Limits on short-range order in an alloy on the sodalite net

The infinite sodalite net has sites (2,1,0), (1,2,0), (2,0,1), (0,2,1), (1,0,2), (0,1,2), repeated with periods (2,2,2), (2,−2,2) and (−2,2,2), with metric R² = x² + y² + z². A fraction θ of the sites hold solute atoms (n = 1), and the rest host atoms (n = 0). Each symmetry class of pairs has a mean P = ⟨nᵢnⱼ⟩ and a Warren–Cowley parameter α = (P − θ²)/(θ − θ²).

class | R² | example | pairs per site
1 | 2 | (2,1,0) to (1,2,0) | 2
2 | 4 | (2,−1,0) to (2,1,0) | 1
4 | 8 | (2,1,0) to (0,1,2) | 2

Bound α₄ from both sides, over all arrangements with (θ, α₁, α₂) = (1/3, −0.25, 0.05), (1/3, 0.7, 0.6), (1/2, 0.2, −0.35), (2/5, −0.5, 0.3) or (1/3, −0.35, 0).

An inequality that holds in every state of a small cluster can be averaged over all the cluster's symmetry images. That makes it a linear constraint on the moments (θ, P₁, P₂, P₄) in any configuration, periodic or not. Below, a, b, c, … are the values on a cluster's sites, in order, and brackets give the classes of their pairs. Coexisting domains of periodic structures attain any weighted mean of their moments.

For (1/3, −0.25, 0.05), P = (1 + 2α)/9.
Trivially P₁ ≥ 0, so α₁ ≥ −1/2. Let I be the pure host, with moments (0, 0, 0, 0). Let II be solute atoms only at (0,1,−2), (0,3,−2), (2,0,−1), (−2,1,0), (1,2,0), (3,2,0), (−2,3,0), (2,0,1), (0,1,2), (0,3,2), with periods (0,4,0), (4,0,4), (4,0,−4) (24-site cell, space group P4₂/mcm), with moments (5/12, 0, 1/3, 1/6). The mixture (1/5) I + (4/5) II attains it.
On the pair a (2,1,0), b (1,2,0) [in class 1], L₁ = ⟨b(1−a)⟩ = θ − P₁ ≥ 0.
P₁ = θ − L₁ ≤ 1/3, so α₁ ≤ 1. Let III be the pure solute, with moments (1, 1, 1, 1). The mixture (2/3) I + (1/3) III attains it.

Now fix α₁ = −0.25, so that P₁ = 1/18.
On the square a (2,0,−1), b (2,−1,0), c (2,1,0), d (2,0,1) [ab, ac, bd, cd in class 1; ad, bc in 2], the integer N = a+b+c+d has ⟨N⟩ = 4θ and ⟨N²⟩ = 4θ + 8P₁ + 4P₂, so (N−1)(N−2) ≥ 0 gives L₂ = 1 − 4θ + 4P₁ + 2P₂ ≥ 0.
P₂ = (4θ + L₂ − 1 − 4P₁)/2 ≥ 1/18, so α₂ ≥ −1/4. Let IV be solute atoms only at (2,1,0), (0,2,1), (3,0,2), with periods (4,0,0), (0,4,0), (0,0,4) (12-site cell, space group R32), with moments (1/4, 0, 0, 0). Let V be solute atoms only at (1,2,0), (3,2,0), (2,0,1), (0,1,2), (0,3,2), (2,0,3), with periods (4,0,0), (0,4,0), (0,0,4) (12-site cell, space group Pm-3n), with moments (1/2, 0, 1/2, 0). Let VI be solute atoms only at (1,2,0), (2,0,1), (0,1,2), with periods (2,2,2), (2,−2,2), (−2,2,2) (6-site cell, space group R32), with moments (1/2, 1/4, 0, 0). The mixture (2/3) IV + (1/9) V + (2/9) VI attains it.
On (2,−1,0), (2,1,0) [in class 2], L₃ = ⟨b(1−a)⟩ = θ − P₂ ≥ 0.
P₂ = θ − L₃ ≤ 1/3, so α₂ ≤ 1. The mixture (7/18) I + (5/9) V + (1/18) III attains it.

Now fix α₂ = 0.05, so that P₁ = 1/18 and P₂ = 11/90.
Trivially P₄ ≥ 0, so α₄ ≥ −1/2. The mixture (2/15) I + (2/5) IV + (11/45) V + (2/9) VI attains it.
On (2,1,0), (0,1,2) [in class 4], L₄ = ⟨b(1−a)⟩ = θ − P₄ ≥ 0.
P₄ = θ − L₄ ≤ 1/3, so α₄ ≤ 1. Let VII be solute atoms only where y ≡ 1 mod 4 (12-site cell, space group P4/nmm), with moments (1/6, 0, 0, 1/6). Let VIII be solute atoms only where y ≡ 1 mod 2 (6-site cell, space group I4/mmm), with moments (1/3, 0, 1/3, 1/3). Let IX be solute atoms only at (2,1,0), (0,1,2), (2,0,3), (0,2,3), with periods (4,0,0), (0,4,0), (0,0,4) (12-site cell, space group Cmcm), with moments (1/3, 1/12, 0, 1/3). Let X be solute atoms only where x − y − z ≡ 1 mod 4 (12-site cell, space group R-3m), with moments (1/2, 1/4, 0, 1/2). The mixture (1/30) VII + (11/30) VIII + (17/30) IX + (1/30) X attains it. These bounds on α₄ span 100% of a lone pair's range, −1/2 to 1.

For (1/3, 0.7, 0.6), P = (1 + 2α)/9, so P₁ = 4/15 and P₂ = 11/45.
On a (2,0,1), b (2,1,0), c (1,2,0), d (0,2,1) [ab, bc, cd in 1; da in 4], one of a = b, b = c, c = d, d ≠ a must fail. Their failure rates obey 3(2θ − 2P₁) + (1 − 2θ + 2P₄) ≥ 1, or L₅ = 2θ − 3P₁ + P₄ ≥ 0.
P₄ = 3P₁ + L₅ − 2θ ≥ 2/15, so α₄ ≥ 1/10. Let XI be solute atoms only at (1,2,0), (0,2,1), (3,0,2), (0,1,2), (0,3,2), (0,2,3), with periods (4,0,0), (0,4,0), (0,0,4) (12-site cell, space group P-4m2), with moments (1/2, 1/3, 1/3, 0). Let XII be solute atoms only where x − z ≡ 1, 2, 3 mod 8 (12-site cell, space group Cmme), with moments (1/2, 5/12, 1/3, 1/4). The mixture (2/5) I + (4/15) XI + (4/15) XII + (1/15) III attains it.
P₄ = θ − L₄ ≤ 1/3, so α₄ ≤ 1. The mixture (8/15) I + (1/15) VIII + (8/45) X + (2/9) III attains it. These bounds on α₄ span 60% of a lone pair's range, −1/2 to 1. They rule out α₄ = 0.

For (1/2, 0.2, −0.35), P = (1 + α)/4, so P₁ = 3/10 and P₂ = 13/80.
On a (1,0,−2), b (2,0,−1), c (1,−2,0), d (2,−1,0), e (2,1,0), f (1,2,0), g (2,0,1), k (0,2,1), l (1,0,2), add these lines, whose means follow the arrows:
  4d + 3(b + g) + e + l − (a + c) → 10θ
  −fk − 2cd − 3(ab + bd + be + gl) − 4eg − 5dg → −24P₁
  3(bg + de) → 6P₂
  4gk + 2ac + cl + fl → 8P₄
  2ae + dl + el − (ek + fg) − 2kl → 0, in a further class 3, with R² = 6
  2ak − 2dk → 0, in a further class 7, with R² = 14
  cf − al → 0, in a further class 8, with R² = 16
Over 2⁹ states the least sum is −1, so L₆ = 1 + 10θ − 24P₁ + 6P₂ + 8P₄ ≥ 0.
P₄ = (24P₁ + L₆ − 1 − 10θ − 6P₂)/8 ≥ 9/320, so α₄ ≥ −71/80. The mixture (41/80) VI + (3/8) XI + (9/80) XII attains it.
P₄ = θ − L₄ ≤ 1/2, so α₄ ≤ 1. The mixture (1/10) I + (3/32) VIII + (27/40) X + (21/160) III attains it. These bounds on α₄ span 94% of a lone pair's range, −1 to 1.

For (2/5, −0.5, 0.3), P = (4 + 6α)/25, so P₁ = 1/25 and P₂ = 29/125.
Trivially P₄ ≥ 0, so α₄ ≥ −2/3. The mixture (3/125) I + (44/125) IV + (58/125) V + (4/25) VI attains it.
On a (2,0,−1), b (0,2,−1), c (2,−1,0), d (2,1,0), e (−1,2,0), f (1,2,0), g (3,2,0), k (2,3,0), l (2,0,1), m (0,2,1), o (0,−1,2), p (−1,0,2), r (1,0,2), s (3,0,2), t (0,1,2), u (0,3,2), v (2,0,3), w (0,2,3), add:
  −3(a + b + c + d + e + f + g + k + l + m + o + p + r + s + t + u + v + w) → −54θ
  7(df + dl + fm + lr + mt + rt) + 4(ad + bf + cl + dg + em + fk + ls + mu + or + pt + rv + tw) + ac + be + gk + op + sv + uw → 96P₁
  2(al + bm + cd + dk + ef + fg + lv + mw + ot + pr + rs + tu) → 24P₂
  −(ab + co + ep + gs + ku + vw) − 8(dt + fr + lm) → −30P₄
  af + ag + bd + bk + cr + cs + ds + et + eu + fu + gl + km + lo + mp + ov + pw + rw + tv − 3(dm + dr + fl + ft + lt + mr) → 0, in class 3
  ae + ao + bc + bp + cp + eo + gu + gv + ks + kw + sw + uv − (at + br + cm + dp + dw + el + fo + fv + gt + kr + lu + ms) → 0, in class 7
Over 2¹⁸ states the least sum is −20, so L₇ = 10 − 27θ + 48P₁ + 12P₂ − 15P₄ ≥ 0.
P₄ = (10 − 27θ + 48P₁ + 12P₂ − L₇)/15 ≤ 488/1875, so α₄ ≤ 94/225. The mixture (9/125) VIII + (27/125) IX + (78/125) II + (11/125) X only reaches 7/20. These bounds on α₄ span 65% of a lone pair's range, −2/3 to 1.

For (1/3, −0.35, 0), P = (1 + 2α)/9, so P₁ = 1/30 and P₂ = 1/9.
Trivially P₄ ≥ 0, so α₄ ≥ −1/2. The mixture (1/45) I + (28/45) IV + (2/9) V + (2/15) VI attains it.
On a cluster of 18 sites, optimized weights (not listed), checked on all 2¹⁸ states, give L₈ = 31 − 90θ + 216P₁ + 54P₂ − 57P₄ ≥ 0.
P₄ = (31 − 90θ + 216P₁ + 54P₂ − L₈)/57 ≤ 71/285, so α₄ ≤ 59/95. Let XIII be solute atoms only where 3x + z ≡ 1, 7 mod 8 (12-site cell, space group Cmce), with moments (1/3, 0, 1/6, 1/6). The mixture (8/15) XIII + (1/15) VIII + (2/5) IX only reaches 3/5. These bounds on α₄ span 75% of a lone pair's range, −1/2 to 1.

The searches whose results were kept took 2 s.